Replacing the long-range repulsion in an 11-dot piece of the triangular lattice by a short-range lower bound

The dots, with one orbital each, lie on a triangular grid:

               1
 2   3       4   5
   6   7   8       9
            10  11

The 14 nearest-neighbour bonds are 2–3, 4–5, 6–7–8, 10–11, 1–4, 1–5, 2–6, 3–6, 3–7, 4–8, 5–9, 8–10 and 9–11. The Hamiltonian is H = −t Σ hᵢⱼ + U Σ nᵢ↑nᵢ↓ + Σ Vᵢⱼnᵢnⱼ, where hᵢⱼ = Σσ (c†ᵢσ cⱼσ + h.c.) hops along a bond. Here t = 1 and U = 12, so energies are in units of t. The last sum has each pair of dots once. At r spacings apart, Vᵢⱼ is 4/r rounded to 0.01.

E₀ is the lowest energy of this finite extended Hubbard model with four electrons. How much of the repulsion can a short-range model keep, while staying below it as an operator?

Bounds are rounded outwards (lower ones down, upper ones up), and the uniform repulsion W is rounded down. Errors come from the printed numbers.

Up to one-body terms the repulsion is ½Σᵢⱼ Vᵢⱼnᵢnⱼ, with Vᵢᵢ = U. Some of its rows are:
dot 1: 12.00, 1.11, 1.51, 4.00, 4.00, 1.15, 1.51, 2.00, 2.00, 1.51, 1.51
dot 2: 1.11, 12.00, 4.00, 1.33, 1.00, 4.00, 2.31, 1.51, 0.87, 1.15, 0.92
dot 3: 1.51, 4.00, 12.00, 2.00, 1.33, 4.00, 4.00, 2.31, 1.11, 1.51, 1.15
dot 4: 4.00, 1.33, 2.00, 12.00, 4.00, 1.51, 2.31, 4.00, 2.31, 2.31, 2.00
dot 5: 4.00, 1.00, 1.33, 4.00, 12.00, 1.11, 1.51, 2.31, 4.00, 2.00, 2.31
dot 6: 1.15, 4.00, 4.00, 1.51, 1.11, 12.00, 4.00, 2.00, 1.00, 1.51, 1.11

Put xᵢ = nᵢ − ρᵢ, with ρ = (0.45, 0.6, 0.39, 0.21, 0.32, 0.45, 0.42, 0.14, 0.3, 0.19, 0.53) rounded from the density of H's numerical ground state, so that Σxᵢ = 0; all eigenvalues below are on such neutral vectors. If V − W is positive semidefinite on them, dropping ½x·(V − W)x can only lower the energy. This is Onsager's argument, and it leaves the repulsion W and a one-body potential. The simpler model's ground state, tried in the full H, also gives an upper bound. A uniform on-site W can be as large as V's least eigenvalue, 6.431, whose charge pattern is (0.07, −0.15, 0.17, −0.39, 0.22, 0.20, −0.40, 0.57, −0.22, −0.33, 0.25). With W = 6.43, the dropped term's mean in H's numerical ground state is spread over V's eigenvectors as follows.

eigenvalue v | ⟨x²⟩ along it | ½(v − 6.43)⟨x²⟩
6.431 | 0.2765 | 0.0001
6.872 | 0.3904 | 0.086
7.317 | 0.3571 | 0.158
7.653 | 0.2790 | 0.171
8.005 | 0.3099 | 0.244
8.423 | 0.3034 | 0.302
9.343 | 0.2534 | 0.369
11.984 | 0.1472 | 0.409
13.319 | 0.0712 | 0.245
18.133 | 0.0345 | 0.202

A small semidefinite program then chooses, for each of three ranges, a W that is positive semidefinite on neutral vectors and makes that mean nearly least, and V − W ⪰ 0 is checked exactly after rounding. The longest-ranged W is not shown. The table has each entry where some W isn't 0.

dot or pair | V | W on-site | W up to one bond
1 | 12.00 | 8.36 | 9.19
2 | 12.00 | 6.48 | 10.35
3 | 12.00 | 7.92 | 9.66
4 | 12.00 | 6.81 | 8.42
5 | 12.00 | 6.29 | 9.36
6 | 12.00 | 7.92 | 9.78
7 | 12.00 | 5.76 | 8.17
8 | 12.00 | 4.75 | 8.45
9 | 12.00 | 6.68 | 9.35
10 | 12.00 | 7.03 | 9.22
11 | 12.00 | 6.86 | 8.76
1–4 | 4.00 | 0 | 1.09
1–5 | 4.00 | 0 | 1.55
2–3 | 4.00 | 0 | 2.19
2–6 | 4.00 | 0 | 2.16
3–6 | 4.00 | 0 | 1.87
3–7 | 4.00 | 0 | 1.18
4–5 | 4.00 | 0 | 1.27
4–8 | 4.00 | 0 | 1.05
5–9 | 4.00 | 0 | 1.64
6–7 | 4.00 | 0 | 1.18
7–8 | 4.00 | 0 | 1.00
8–10 | 4.00 | 0 | 1.48
9–11 | 4.00 | 0 | 1.31
10–11 | 4.00 | 0 | 1.44

Each interacting model's energy is certified by Cholesky factorization in every spin sector, in about 1.3 s. The best determinant found, which breaks spin symmetry with |n↑ − n↓| up to 0.66, gives 3.589, which is 0.647 above the last row's upper bound. Errors are measured from that bound, as shares of this correlation energy.

W | largest eigenvalue of V − W | dropped term's mean in H's state | Σ⟨nᵢ↑nᵢ↓⟩ in the simpler model | E₀ ≥ | E₀ ≤ | lower bound's error
none (Hartree) | 18.13 | 9.975 | 0.74 | −11.761 | 15.203 | 2272%
uniform on-site | 11.70 | 2.186 | 0.06 | 0.054 | 4.299 | 446%
on-site | 11.12 | 1.584 | 0.05 | 0.594 | 4.431 | 363%
up to one bond | 5.03 | 0.418 | 0.04 | 2.473 | 3.013 | 72%
up to two bonds | 1.70 | 0.176 | 0.05 | 2.760 | 2.947 | 28%
all of V | 0.00 | 0.000 | 0.05 | 2.941 | 2.942 | –

A lower bound loses the dropped mean plus whatever the simpler model gains by relaxing: in the row “on-site”, 1.584 + 0.764 = 2.348. Cutting V off in the fluctuations x, while keeping the one-body potential, isn't safe. Taking U alone or U and the bonds' Vᵢⱼ as W leaves least eigenvalues of −5.57 and −5.38 in V − W, and gives energies of about 7.210 and 3.045, both above E₀. The uniform model's lowest state is a triplet, while the full model's is a singlet.